Moment hierarchy for the transverse-field Ising antiferromagnet on the simplex-decorated hyperhoneycomb lattice, J = (0.3, 0.5, 1, 1), h = 0.3

Spins 1/2 with Pauli matrices X, Y, Z sit on the infinite hyperhoneycomb lattice with every site replaced by a fully connected group of sites, one for each of its bonds. Its 3D cell has twelve sites (A1 to A8, B1 to B4), and B4(0,0,−1) is B4 shifted by (0,0,−1) cells. Each cell's 18 bonds form four symmetry classes:
class 1, J₁ = 0.3: A1–B1, A2–B2, A3–B1, A4–B3, A5–B3, A6–B4, A7–B2, A8–B4 (making three-site paths)
class 2, J₂ = 0.5: A1–A3, A2–A7, A4–A5, A6–A8 (making dimers)
class 3, J₃ = 1: B1–B3, B2–B4(0,0,−1) (making dimers)
class 4, J₄ = 1: A1–A2, A3–A7(0,1,0), A4–A6, A5–A8(−1,0,0) (making dimers)
H = Σ J ZᵢZⱼ − h Σ Xᵢ counts each bond once, with h = 0.3. Bound the ground-state energy per site, e.

Bounds and proved ranges are rounded outwards (lower ends down, upper ends up). Gaps and percentages come from the printed numbers.

Let z₁, z₂, z₃, z₄ be the means of ⟨ZZ⟩ over each class and x(A), x(B) those of ⟨X⟩ over each letter's sites. Then e = 0.2 z₁ + (1/6)z₂ + (1/6)z₃ + (1/3)z₄ − 0.2 x(A) − 0.1 x(B). A site's X term anticommutes with its half of its bonds, of norm 0.9 at an A site and 0.8 at a B site. Their squares add, so e ≥ −(2/3)√(0.3² + 0.9²) − (1/3)√(0.3² + 0.8²) ≥ −0.9173.

Any state bounds e from above. These repeat a unit along the given cell vectors, perhaps with commuting or disjoint gates on top, so that interval arithmetic can evaluate them on the infinite lattice.
optimized unit | repeated by | e ≤
twelve unentangled spins | (1,0,0) (0,1,0) (0,0,1) | −0.7024
twelve spins with 18 commuting gates exp(−iθSᶻSᶻ), one a bond, in local axes | (1,0,0) (0,1,0) (0,0,1) | −0.7150
one 12-site cluster | (1,0,0) (0,1,0) (0,0,1) | −0.7152
one 14-site, one 6-site and one 4-site cluster joined by four 4-site gates | (1,0,0) (0,2,0) (0,1,−1) | −0.7156

The matrix ⟨P†Q⟩ over any list of operators is positive semidefinite in every state. A ground state averaged over symmetries keeps its energy, so entries can be equated under translations and 16 point operations, and many vanish or coincide by spin symmetries and time reversal. Optimizing over the remaining entries, or moments, is a semidefinite program, whose dual certificate is verified in interval arithmetic. Lists are centred on A1 and B1, with 1 included, and reach is the sum of an operator's sites' distances from the centre, in bonds. For example, with A1, B1, A3, A2 as sites 0 to 3, the matrix's real part includes
P \ Q | Z₀ | Z₁ | Z₂ | Z₃ | iY₀
Z₀ | 1 | z₁ | z₂ | z₄ | x(A)
Z₁ | z₁ | 1 | z₁ | ⟨Z₁Z₃⟩ | 0
Z₂ | z₂ | z₁ | 1 | ⟨Z₂Z₃⟩ | 0
Z₃ | z₄ | ⟨Z₁Z₃⟩ | ⟨Z₂Z₃⟩ | 1 | 0
iY₀ | x(A) | 0 | 0 | 0 | 1

rung | operators added (how many at each centre) | moments | e ≥ | relative gap to −0.7156 | seconds
1 | X, Y, Z to reach 1 (12+12); H's own bond strings to reach 1 (3+3) | 31 | −0.7501 | 4.8% | <0.1
2 | X, Y, Z to reach 3 (42+42); H's own bond strings to reach 4 (9+9) | 180 | −0.7282 | 1.8% | <0.1
3 | other Pauli strings on bonds to reach 2 (32+32) | 414 | −0.7180 | 0.34% | 0.2
4 | products of spins two steps apart to reach 2 (54+54) | 826 | −0.7168 | 0.17% | 0.7
5 | three-spin products to reach 2 (81+81) | 1237 | −0.7165 | 0.13% | 2
6 | H's own bond strings to reach 6 (17+17); other Pauli strings on bonds to reach 3 (64+64); three-spin products to reach 4 (243+243) | 4265 | −0.7160 | 0.056% | 29
Three-spin products live on connected triples.

Starting from rung 5's −0.7165, each group of operators is either dropped or extended by one shell, and the extensions' gains were used to choose rung 6:
operators | e ≥ if dropped | next reach (how many) | moments | e ≥ if extended
X, Y, Z | −0.7168 | 4 (66+66) | 2067 | −0.7164
H's own bond strings | −0.7165 | 5 (15+15) | 1474 | −0.7164
other Pauli strings on bonds | −0.7166 | 3 (64+64) | 1665 | −0.7163
products of spins two steps apart | −0.7166 | 3 (72+72) | 1477 | −0.7165
three-spin products | −0.7168 | 3 (189+189) | 2180 | −0.7161

Rung 6 raises the −0.9173 found by hand to −0.7160, with a separate certificate that isn't printed. So −0.7160 ≤ e ≤ −0.7156. Diagonalizing 12 sites with periods (1,0,0) (0,1,0) (0,0,1) gives an uncertified −0.7170, which the lower bound rules out for the infinite lattice. Minimizing and maximizing a mean under rung 5 and e ≤ −0.7156 bounds it too.
symmetry-averaged mean | rung 6, uncertified | best trial state | proved range
z₁ | −0.015 | −0.011 | −0.039 to −0.003
z₂ | −0.939 | −0.946 | −0.963 to −0.888
z₃ | −0.859 | −0.858 | not run
z₄ | −0.951 | −0.953 | not run
x(A) | 0.227 | 0.218 | not run
x(B) | 0.511 | 0.513 | 0.430 to 0.588
ZZ on A1–A7 (2 steps) | 0.938 | not run | 0.887 to 0.963
ZZ on A1–B2 (2 steps) | 0.007 | not run | −0.007 to 0.033
ZZ on A1–A3(0,−1,0) (3 steps) | −0.937 | not run | −0.963 to −0.886
ZZ on A1–B4(0,0,−1) (3 steps) | −0.007 | not run | not run
ZZ on A1–B1(0,−1,0) (4 steps) | −0.001 | not run | not run

At other values of h, rung 5 and a state with commuting gates, its repeating unit and angles chosen afresh for each row, give these bounds, beside some of the rung's uncertified means:
h | e ≥ | e ≤ | relative gap | x(A) | x(B) | ZZ on A1–A7
0.1 | −0.6724 | −0.6722 | 0.030% | 0.07 | 0.20 | 0.99
0.5 | −0.8014 | −0.7947 | 0.84% | 0.44 | 0.69 | 0.76
0.7 | −0.9230 | −0.9071 | 1.8% | 0.64 | 0.79 | 0.50
1.1 | −1.2424 | −1.2303 | 0.98% | 0.86 | 0.89 | 0.17